Error bounds on the dipole moment μ_z of thioformaldehyde

Thioformaldehyde, H₂CS, is planar (yz), with C–S in that order along the twofold axis z. It has C–H = 1.10 Å, C–S = 1.61 Å and ∠HCS = 123°. Ĥ is the Coulomb Hamiltonian of 10 electrons (14 more are frozen) in 9 orbitals: 6a₁² 2b₂² 7a₁² 2b₁² 3b₂² of Hartree–Fock (RHF) in cc-pVDZ, and the 4 virtual combinations closest to the STO-3G space. Its rounded integrals define a finite-basis problem, not the continuum one. Energies are in mEh, with totals counted from E(RHF) = −436.529 Eh. The Fock levels are 6a₁ −809 (38% on C), 2b₂ −633 (53% on C), 7a₁ −538 (64% on S), 2b₁ −415 (59% on S), 3b₂ −348 (91% on S), 3b₁ 148 (59% on C), 8a₁ 502 (42% on C), 4b₂ 615 (52% on H) and 9a₁ 622 (47% on C). Percentages are uncertified weights of orbitals on sets of like atoms and, below, of vectors in excitations i → a of the RHF determinant (only the largest are listed).

ψ is the lowest of 1408 ¹A₁ states (in C₂v), and A is the dipole moment μ_z, Σqz over all charges q, about the centre of nuclear charge (in D). Operators are projected on these states. Enclose ⟨A⟩ in ψ from the means E, a and standard deviations σ, Δ of Ĥ, A in trial states φ: configuration interaction with at most a given number of unpaired electrons, the seniority. A sharp floor under the second level may be used. Bounds are rounded outwards. Widths are taken from the printed bounds; other table entries, intermediate steps and diagnostics use unrounded values.

As an exception, ratios quoted in the text come from the printed numbers. Bounds on sin θ are rounded up, and the worst-case cos θ down.

The one-electron matrix of A has the rounded eigenvalues −4.96, −2.92, −2.49, 0.99, 4.6, 4.73, 6.17, 7.83, 8.14, and the frozen electrons add −14.75. Filling the unrounded ones from either end with 5 pairs gives A₋ = −24.4 ≤ A ≤ A₊ = 48.2. Shell by shell, RHF gives −14.752 (frozen electrons) + 2×3.262 (6a₁) + 2×5.576 (2b₂) − 2×1.098 (7a₁) + 2×0.471 (2b₁) − 2×1.884 (3b₂) ≈ −2.10. The determinant's Δ² = 2×3.55² (2b₁ → 3b₁) + 2×2.95² (7a₁ → 8a₁) + 2×1.89² (3b₂ → 4b₂) + 2×1.29² (2b₂ → 4b₂) + 2×1.16² (7a₁ → 9a₁) + … ≈ 7.51², and its σ² = 352² is 12% 2b₁² → 3b₁², 11% 7a₁ 2b₁ → 3b₁ 8a₁ and 9.5% 2b₂² → 4b₂². The second ¹A₁ level (84% 2b₁ → 3b₁), rounded down, is β = 266. A verified Cholesky factorization of Ĥ − β plus a rank-one term proves that only ψ lies below it (this step needs the whole matrix, and is not timed below).

Write ψ = φ cos θ + χ sin θ, with χ ⊥ φ. Any admixture of levels above β adds to the spread of φ's energy, so (Temple, Eckart) tan θ ≤ σ/(β − E), which for seniority 0 is 259.6/(266 + 41.6): at worst, sin θ = 0.645 and cos θ = 0.7641. If B ⪰ 0 has mean b in φ, Cauchy–Schwarz gives ⟨B⟩ ≥ ⟨ψ|B|φ⟩²/b ≥ (b cos θ − Δ sin θ)²/b for a positive bracket (Weinhold). Here a = −1.97 and Δ = 6.775. For B = A + 24.4 the bracket is 22.43×0.7641 − 6.775×0.645 = 12.77, so ⟨A⟩ ≥ −24.4 + 12.77²/22.43 ≈ −17.2. For B = 48.2 − A the bracket is 50.17×0.7641 − 6.775×0.645 = 33.97, so ⟨A⟩ ≤ 48.2 − 33.97²/50.17 ≈ 25.2.

The same steps for each trial state, with the milliseconds taken to find it, give:
φ | dimension | ms | E | σ | a | Δ | sin θ ≤ | lower | upper
RHF | 1 | <0.1 | 0.0 | 352 | −2.10 | 7.51 | 0.799 | −22.0 | 36.5
seniority 0 | 126 | 0.8 | −41.6 | 260 | −1.97 | 6.77 | 0.645 | −17.2 | 25.2
seniority 2 | 476 | 11 | −49.9 | 229 | −1.70 | 6.66 | 0.587 | −15.2 | 21.5
seniority 4 | 1036 | 99 | −82.5 | 36.7 | −1.58 | 6.35 | 0.105 | −3.2 | 0.3
seniority 6 | 1366 | 220 | −82.9 | 19.7 | −1.58 | 6.33 | 0.0565 | −2.4 | −0.7

Every interval contains the RHF value, −2.098, so the direction of the correlation shift is not decided. ⟨A⟩ is negative, as seniority 6 is the first to prove. The width at seniority 6 is 3.3 times 0.520, the distance from RHF's −2.098 to the uncertified true −1.578.

Diagonalization (uncertified) gives E₀ = −82.99 and ⟨A⟩ = −1.578, and locates the slack. For some of the trial states, the table compares the bound on sin θ that an exact E₀ would allow with the true value, and then shows what the error χ is made of and how much it changes ⟨A⟩:
φ | E − E₀ | Eckart's √((E − E₀)/(β − E₀)) | true sin θ | χ | unsigned cosine of χ and (A − a)φ | linear term, sin 2θ ⟨χ, Aφ⟩ | ⟨A⟩ − a
seniority 0 | 41 | 0.35 | 0.17 | 88% doubles | 0.16 | 0.35 | 0.40
seniority 2 | 33 | 0.31 | 0.15 | 95% doubles | 0.046 | 0.094 | 0.13
seniority 4 | 0.47 | 0.037 | 0.013 | 55% quadruples | 0.017 | −0.0029 | −0.0022
seniority 6 | 0.12 | 0.019 | 0.0063 | 97% quadruples | 0.0025 | 0.00020 | 0.00040

At seniority 2, the bound on sin θ is 3.9 times the truth: it allows for an error only 349 above E₀, while the root-mean-square excitation is 1500. For seniority 2, (A − a)φ is 95% singles and χ mainly doubles, and taking the two as parallel overstates the linear term 22-fold.

With seniority 6's sin θ ≤ 0.0565, other observables are bounded too:
observable | range | RHF | a | Δ | lower | upper
quadrupole moment Θ_xx, ½Σq(3x² − r²) over all charges q, about the centre of nuclear charge (in ea₀²) | [−15, 20.6] | −0.9 | −0.7 | 4.29 | −1.2 | −0.1
occupation of 3b₁, the number of electrons in that orbital | [0, 2] | 0 | 0.075 | 0.360 | 0.039 | 0.122

Varying C–S, with new orbitals, seniority 6 gives:
C–S | β − E | σ | sin θ ≤ | range | a | Δ | lower | upper
1.40 Å | 439 | 21.4 | 0.0487 | [−24.1, 43.5] | −1.2 | 6.03 | −1.9 | −0.5
1.61 Å | 349 | 19.7 | 0.0565 | [−24.4, 48.2] | −1.6 | 6.33 | −2.4 | −0.7
1.90 Å | 239 | 24.4 | 0.102 | [−24.3, 56.2] | −2.0 | 6.70 | −3.6 | 0.0
2.20 Å | 146 | 25.2 | 0.170 | [−25.7, 67.2] | −2.4 | 6.93 | −5.4 | 2.0
2.60 Å | 59 | 20.9 | 0.336 | [−31, 81] | −2 | 6.65 | −10 | 12